Coupled CH₃ and SiH₃ tops in ethylsilane

In ethylsilane (SMILES CC[SiH3]), top 1 is a CH₃ on C and top 2 a SiH₃ on C. Let φᵢ be top i's angle from the potential's minimum, right-handed about the bond that points out to it. With pᵢ = −i∂/∂φᵢ, yᵢ = 1 − cos 3φᵢ and sᵢ = sin 3φᵢ, the model on the torus is, in cm⁻¹,

H = 6.01p₁² + 3.83p₂² − 1.48p₁p₂ + 468y₁ + 333y₂ + 29y₁y₂ − 27s₁s₂.

The potential was fitted to MP2/def2-TZVP energies of relaxed structures (rms error 5 cm⁻¹), and the kinetic terms come from the moments of inertia; the rounded numbers define H. Each pᵢ is conserved modulo 3. Let E(σ₁,σ₂) be the lowest level with pᵢ ≡ σᵢ, and bound E(0,0), E(1,0), E(0,1), E(1,1) and E(1,−1) well enough to order them. All claims are about this model, not about experiment.

Bounds, including derived ones and the separated tops' levels, are rounded outwards (lower ones down, upper ones up), unless marked ≈. The percentage comes from the printed numbers.

First separate the tops, using −1.48p₁p₂ ≥ −0.74(p₁² + p₂²), 29y₁y₂ ≥ 0 and −27s₁s₂ ≥ −13.5(s₁² + s₂²). Then H ≥ h₁ + h₂, with h₁ = 5.27p₁² + 468y₁ − 13.5s₁² and h₂ = 3.09p₂² + 333y₂ − 13.5s₂². Plane waves with a bounded tail give their two lowest levels from below: h₁ has 99.715 and 293.593 for σ = 0, and 99.715 and 293.591 for σ = ±1; h₂ has 63.871 and 188.65 for σ = 0, and 63.871 and 188.65 for σ = ±1. The sum of the two tops' lowest levels bounds a sector's lowest level. The smaller sum with one top excited, β, bounds its next level.

In every sector the separable bound is 163.586, and β = 288.365.

Against the upper bound E(0,0) ≤ 182.750535 found below, this is 19.2 too low (11% of E(0,0), in 500 ms), whereas the product state closest to the last Ritz vector below gives E(0,0) ≤ 182.95, 0.20 higher. Switching on one coupling at a time (uncertified), −1.48p₁p₂ moves the level by −0.51 and leaves a slack of 13; 29y₁y₂ moves the level by 0.39 and leaves a slack of 0.40; −27s₁s₂ moves the level by −0.078 and leaves a slack of 5.3.

In waves with pᵢ = σᵢ + 3kᵢ, the diagonal is the kinetic energy plus 830, and the elements for a step in (p₁, p₂) are −248.5 for ±(3, 0), −181 for ±(0, 3), 14 for ±(3, 3) and 0.5 for ±(3, −3). Keep |kᵢ| ≤ M. The Ritz vector's mean and variance, evaluated exactly, go into Temple's inequality with β. In the table it first beats the separable bound at M = 3, where it is 183.529 − 721.49/(288.365 − 183.529) ≈ 176.65 for E(0,0). Differences between sectors are taken before the levels' bounds are rounded.

M | E(0,0) | E(1,0) − E(0,0) | E(0,1) − E(0,0) | E(1,1) − E(1,−1) | time
1 | [−4292, 280] | [−9229, 4576] | [−6847, 4575] | [−17601, 62107] | 9 ms
2 | [117, 195] | [−83, 79] | [−80, 79] | [−88, 89] | 20 ms
3 | [176.6, 183.6] | [−9, 8] | [−8, 8] | [−10, 10] | 30 ms
4 | [182.46, 182.78] | [−0.43, 0.32] | [−0.39, 0.32] | [−0.6, 0.6] | 50 ms
5 | [182.7441, 182.7510] | [−0.011, 0.008] | [−0.010, 0.008] | [−0.014, 0.014] | 90 ms
6 | [182.750457, 182.750539] | [−0.00004, 0.00019] | [−0.00011, 0.00012] | [−0.00020, 0.00020] | 100 ms
7 | [182.750533, 182.750535] | [0.0001044, 0.0001061] | [2.53×10⁻⁵, 2.71×10⁻⁵] | [−1.7×10⁻⁶, 1.7×10⁻⁶] | 200 ms
8 | [182.750534, 182.750535] | [0.00010549, 0.00010551] | [2.6495×10⁻⁵, 2.6505×10⁻⁵] | [−9×10⁻⁹, 9×10⁻⁹] | 200 ms
9 | [182.750534, 182.750535] | [0.00010550, 0.00010551] | [2.6501×10⁻⁵, 2.6502×10⁻⁵] | [−1.79×10⁻¹⁰, −1.25×10⁻¹⁰] | 200 ms
10 | [182.750534, 182.750535] | [0.00010550, 0.00010551] | [2.6501×10⁻⁵, 2.6502×10⁻⁵] | [−1.5193×10⁻¹⁰, −1.5180×10⁻¹⁰] | 400 ms
11 | [182.750534, 182.750535] | [0.00010550, 0.00010551] | [2.6501×10⁻⁵, 2.6502×10⁻⁵] | [−1.5187×10⁻¹⁰, −1.5186×10⁻¹⁰] | 400 ms

The sign of E(1,0) − E(0,0) is fixed at M = 7, the sign of E(0,1) − E(0,0) is fixed at M = 7 and the sign of E(1,1) − E(1,−1) is fixed at M = 9. The last row's bounds also put E(1,0) − E(0,1) in [7.9001×10⁻⁵, 7.9002×10⁻⁵] and E(1,1) − E(1,0) in [2.6501×10⁻⁵, 2.6502×10⁻⁵], so the order in ethylsilane is E(0,0) < E(0,1) < E(1,0) < E(1,1) < E(1,−1). The splitting E(1,0) − E(0,0) is 3.1628 to 3.1632 MHz. For independent tops the splittings would add; here the mean of E(1,±1) departs from that by an amount in [−1.15×10⁻¹⁰, −1.14×10⁻¹⁰]. Alone, and uncertified, −1.48p₁p₂ would make E(1,1) − E(1,−1) equal to −2.5×10⁻¹⁰, and −27s₁s₂ to 5.0×10⁻¹⁴.

Gaps and ratios use the printed bounds unless stated. Intermediate decimals and uncertified values are each rounded from full precision. The conclusions use the row M = 11.